Certified bond orders and spin densities of a seven-site cluster with 15 bonds in the Hubbard model

The seven sites have one orbital each, and the 15 bonds are 1–2–3–4–5, 1–3, 1–4, 1–5, 1–6, 2–4, 2–6, 2–7, 3–5, 3–7, 4–6 and 4–7. The Hamiltonian is H = −t Σ hᵢⱼ + U Σ nᵢ↑nᵢ↓, where hᵢⱼ = Σσ (c†ᵢσ cⱼσ + h.c.) hops along a bond. Here t = 1 and U = 3, so energies are in units of t.

Consider the lowest state of this finite lattice model with seven electrons and total spin S = Sᶻ = 1/2, or the equal mixture if there are several. We bound its expectation values of 12 local operators X, such as h₁₅, Sᶻ₄, n₄↑n₄↓ and S₁·S₅. A bond's order is ⟨hᵢⱼ⟩/2.

Bounds are rounded outwards (lower ones down, upper ones up). Ratios and percentages come from the printed numbers.

The one-electron levels are −4.511, −0.618 (twice), 0.759, 1.618 (twice) and 1.753, so seven free electrons leave an open shell, with one in the orbital at 0.759. Site by site, the frontier orbital is (0.39, 0.39, 0.39, −0.60, −0.24, −0.24, −0.24) at 0.759. A Lanczos vector of spin 1/2 over 1225 determinants shows that the lowest doublet has ⟨H⟩ ≤ −6.4345, against −5.7715 for the best determinant found, a correlation energy of 0.6630. So that doublet's ⟨X⟩ lies between the least and greatest values over all moments that obey its ceiling on ⟨H⟩, make ⟨A†B⟩ a positive semidefinite matrix, and have ⟨A†Z⟩ = 0 for Z = Σnᵢ − 7 and the total Sᶻ − 1/2 and S⁺. They are also invariant under the six permutations of the sites that preserve H. A and B run over 1, cᵢσ, nᵢ, nᵢ↑nᵢ↓, cᵢ↑cᵢ↓ and the spins Sᵢ and the families below, together with adjoints, spin-rotated images and i ↔ j.

level | added | moments | ⟨H⟩ ≥ | room under the ceiling | room/correlation energy | seconds for all X
1 | nᵢ↓cᵢ↑ on the 7 sites | 113 | −7.1585 | 0.7240 | 109% | 1.6
2 | Sᶻᵢcⱼ↑ + S⁻ᵢcⱼ↓ on the 15 bonds; Sᶻᵢcₖ↑ + S⁻ᵢcₖ↓ on the 6 pairs i, k two bonds apart | 519 | −6.5803 | 0.1458 | 22% | 18
3 | nᵢcⱼ↑ on the 15 bonds; c†ⱼ↓cᵢ↑cᵢ↓ on the 15 bonds; c†ᵢσ cⱼσ′ and cᵢσ cⱼσ′ on the 15 bonds | 1479 | −6.5039 | 0.0694 | 10% | 200
4 | stationarity conditions, ⟨[H, A†B]⟩ = 0, true of any eigenstate, for A and B of the form cᵢ↑ or nᵢ↓cᵢ↑ | 1479 | −6.5012 | 0.0667 | 10% | 190

Each end of each interval on ⟨X⟩ has its own verified certificate.

X | free electrons | level 1 | level 2 | level 3 | level 4 | symmetry-averaged trial state
h₁₂ | 0.641 | [−0.11, 0.98] | [0.30, 0.71] | [0.359, 0.636] | [0.431, 0.564] | 0.495
h₁₄ | 0.315 | [−0.19, 0.91] | [0.10, 0.46] | [0.149, 0.370] | [0.205, 0.321] | 0.244
h₁₅ | 0.893 | [0.36, 1.18] | [0.70, 1.08] | [0.783, 1.038] | [0.840, 0.983] | 0.938
h₄₅ | 0.836 | [−0.01, 1.08] | [0.38, 0.89] | [0.471, 0.820] | [0.560, 0.752] | 0.663
h₁₅ − h₁₄ | 0.578 | [−0.29, 1.14] | [0.28, 0.92] | [0.430, 0.856] | [0.540, 0.757] | 0.694
Sᶻ₁ | 0.077 | [−0.19, 0.30] | [−0.004, 0.182] | [0.033, 0.155] | [0.050, 0.137] | 0.099
Sᶻ₄ | 0.182 | [−0.25, 0.49] | [0.06, 0.42] | [0.155, 0.390] | [0.186, 0.351] | 0.301
Sᶻ₅ | 0.029 | [−0.20, 0.30] | [−0.087, 0.094] | [−0.072, 0.042] | [−0.059, 0.028] | −0.033
n₄↑n₄↓ | 0.130 | [0.00, 0.42] | [0.043, 0.237] | [0.066, 0.204] | [0.111, 0.157] | 0.132
n₅↑n₅↓ | 0.354 | [0.02, 0.34] | [0.100, 0.261] | [0.125, 0.238] | [0.160, 0.200] | 0.187
S₁·S₄ | 0.012 | [−0.68, 0.46] | [−0.060, 0.118] | [−0.010, 0.100] | [0.001, 0.089] | 0.058
S₁·S₅ | −0.071 | [−0.64, 0.33] | [−0.246, −0.054] | [−0.215, −0.092] | [−0.200, −0.103] | −0.155

Level 2 proves that ⟨h₁₅⟩ > ⟨h₁₄⟩. Level 3 proves that the interaction lowers ⟨S₁·S₅⟩. No level proves that the spin density on site 5 is negative, as in the trial state. Subtracting level 4's intervals of h₁₅ and h₁₄ would give [0.519, 0.778], 1.19 times as wide as bounding the difference itself. Stationarity narrows the intervals by 20% for S₁·S₄ up to 67% for n₄↑n₄↓.

A worse trial state raises the ceiling. At level 3 the interval for h₁₄ then grows like this:

ceiling raised by | room | interval | width/√room
0 | 0.0694 | [0.149, 0.370] | 0.84
0.07 | 0.1394 | [0.107, 0.437] | 0.88
0.2 | 0.2694 | [0.047, 0.542] | 0.95
1 | 1.0694 | [−0.240, 1.008] | 1.2

From the first row to the third, the width goes as the room to the power 0.59.